Bounds on the magnetization curve of the spin-1 Heisenberg antiferromagnet on a bond-depleted ruby lattice, J = (1, 1/2)

Spins 1 sit on an infinite ruby lattice with 1/4 of its bonds removed. Its 2D cell has six sites (A1 to A3, B1 to B3), and B1(1,−1) is B1 shifted by (1,−1) cells. Each cell's nine bonds form two symmetry classes:
class 1, J₁ = 1: A1–A2, A1–A3, A2–A3 (making triangles)
class 2, J₂ = 1/2: A1–B1, A1–B2, A2–B1(1,−1), A2–B3, A3–B2(1,0), A3–B3(0,1) (making hexagons)
H = Σ J Sᵢ·Sⱼ − h Σ Sᶻᵢ counts each bond once, with ħ = 1. Bound the ground-state energy per site e at every h ≥ 0, and the field h* at which all spins become polarized.

Decimal bounds and ranges are rounded outwards (lower ends down, upper ends up). Gaps come from the rounded bounds.

Let c₁, c₂ be the mean of ⟨S·S⟩ over each class, and m that of ⟨Sᶻ⟩, which by site letter is m = (1/2)m(A) + (1/2)m(B). Then e = (1/2)c₁ + (1/2)c₂ − hm. A piece with total spin T has Tᶻ ≤ T, so any rising line under its levels, plotted against T, is an operator inequality in Tᶻ. Averaged over the piece's symmetry copies, it holds for these means in any state. S₁, S₂, … are a piece's spins as listed, and a sum of spins shares its letter with its quantum number.

The bond A1–A2 has levels −2, −1, 1 at T = 0, 1, 2, so c₁ ≥ max[−2, 2m(A) − 2, 4m(A) − 3].
The bond A1–B1 likewise gives c₂ ≥ max[−2, m(A) + m(B) − 2, 2m(A) + 2m(B) − 3].
(a) On the triangle {A1, A2, A3}, T = S₁+S₂+S₃ gives S₁·S₂ + S₁·S₃ + S₂·S₃ = (1/2)T(T+1) − 3. Its lowest level for each T is −3, −2, 0, 3 at T = 0, 1, 2, 3, and Tᶻ averages to 3m(A). So
  3c₁ ≥ max[−3, 3m(A) − 3, 6m(A) − 4, 9m(A) − 6].
(b) On the two-arm star {A1, B1, B2}, K = S₂+S₃ and T = S₁+K give S₁·K = (1/2)T(T+1) − (1/2)K(K+1) − 1. Its lowest level for each T is −2, −3, −1, 2 at T = 0, 1, 2, 3, and Tᶻ averages to m(A) + 2m(B). So
  2c₂ ≥ max[−3, 2m(A) + 4m(B) − 5, 3m(A) + 6m(B) − 7].
(c) On the 5-site piece {A1, B1, B2, A2, A3}, K = S₄+S₅, L = S₂+S₃+K and T = S₁+L give 2S₁·L + S₄·S₅ = T(T+1) − L(L+1) + (1/2)K(K+1) − 4. Its lowest level for each T is −6, −8, −9, −9, −1, 9 at T = 0, 1, 2, 3, 4, 5, and Tᶻ averages to 3m(A) + 2m(B). So
  5c₁ + 4c₂ ≥ max[−9, 24m(A) + 16m(B) − 33, 30m(A) + 20m(B) − 41].

Minimizing e under these, with c₁ ≤ 1, c₂ ≤ 1, |m(A)| ≤ 1 and |m(B)| ≤ 1, gives a broken line:
h | optimal c₁, c₂ | optimal m(A), m(B) | e ≥
0 to 1/5 | −3/5, −3/2 | 11/30, 2/15 | −21/20 − (1/4)h
1/5 to 2 | −7/9, −23/18 | 2/9, 1/2 | −37/36 − (13/36)h
2 to 3 | −2/3, −1/2 | 1/3, 5/6 | −7/12 − (7/12)h
3 to 7/2 | −2/3, 0 | 1/3, 1 | −1/3 − (2/3)h
7/2 to 9/2 | 0, 1/2 | 2/3, 1 | 1/4 − (5/6)h
above 9/2 | 1, 1 | 1, 1 | 1 − h
As e is concave in h, and its slope is at least −1, only the corners need proof, each by a positive combination of the inequalities. For example:
  h = 0: e = (1/10)c₂ + (1/10)(5c₁ + 4c₂) ≥ −3/20 − 9/10 = −21/20
  h = 3: e = (1/4)(c₁ − m(A)) + (1/4)(c₁ − 2m(A)) + (1/4)(2c₂ − 3m(A) − 6m(B)) ≥ −1/4 − 1/3 − 7/4 = −7/3
  h = 9/2: e = (3/4)(−m(B)) + (1/2)(c₁ − 3m(A)) + (1/4)(2c₂ − 3m(A) − 6m(B)) ≥ −3/4 − 1 − 7/4 = −7/2

Trial states give upper bounds. In the cone state the spins have azimuth 0° at A1, 120° at A2, 240° at A3, 180° at B1, 180° at B2, 300° at B3, advancing by 240° and 120° per cell along the axes, and one polar angle θ. So e ≤ −(3/4) sin²θ + cos²θ − h cos θ, which is least at cos θ = (2/7)h, up to 1.
State 1 has each class-1 triangle at its lowest level with T = Tᶻ = 0, and the other spins up: c₁ = −1, c₂ = 0 and m = 1/2, so e ≤ −1/2 − (1/2)h.
State 2 has each class-1 triangle at its lowest level with T = Tᶻ = 1, shared equally by its sites, and the other spins up: c₁ = −2/3, c₂ = 1/3 and m = 2/3, so e ≤ −1/6 − (2/3)h.
State 3 has each class-1 triangle at its lowest level with T = Tᶻ = 2, shared equally by its sites, and the other spins up: c₁ = 0, c₂ = 2/3 and m = 5/6, so e ≤ 1/3 − (5/6)h.
State 4 has all spins up: c₁ = 1, c₂ = 1 and m = 1, so e ≤ 1 − h.

The pieces are added one at a time below. Gaps are relative to 0.750, the size of the trial energy at h = 0. The last column is what the inequalities allow once e is at most the trial energy, before that is rounded.
h | e ≥ from bonds | with (a) | with (b) | with (c) | e ≤ | gap | m over its saturated value
0 | −2.000 | −1.500 | −1.250 | −1.050 | −0.750 (cone) | 40% | ≤ 0.50
1 | −2.000 | −1.500 | −1.500 | −1.389 | −1.000 (state 1) | 52% | ≤ 0.67
2 | −2.500 | −2.000 | −1.750 | −1.750 | −1.500 (state 1) | 33% | 0.22 to 0.78
3 | −3.000 | −2.500 | −2.334 | −2.334 | −2.166 (state 2) | 22% | 0.41 to 0.89
4 | −3.500 | −3.167 | −3.084 | −3.084 | −3.000 (state 4) | 11% | 0.66 to 1.00

Above h = 9/2 the lower bound equals the polarized state's energy, so h* ≤ 9/2. The cone is lower than that state up to h = 7/2. Small tilts εu, with u = 8, −4, −4, −2, −2, 1 on A1, A2, A3, B1, B2, B3 and reversed with each step along the first axis, do better. As Σ(uᵢ − uⱼ)² is 288 and 322 by class, they change a cell's energy by ε²/2 times hΣSᵢuᵢ² − ΣJSᵢSⱼ(uᵢ − uⱼ)² = 105h − 449, which is negative for h < 449/105. So 4.276 ≤ h* ≤ 4.500.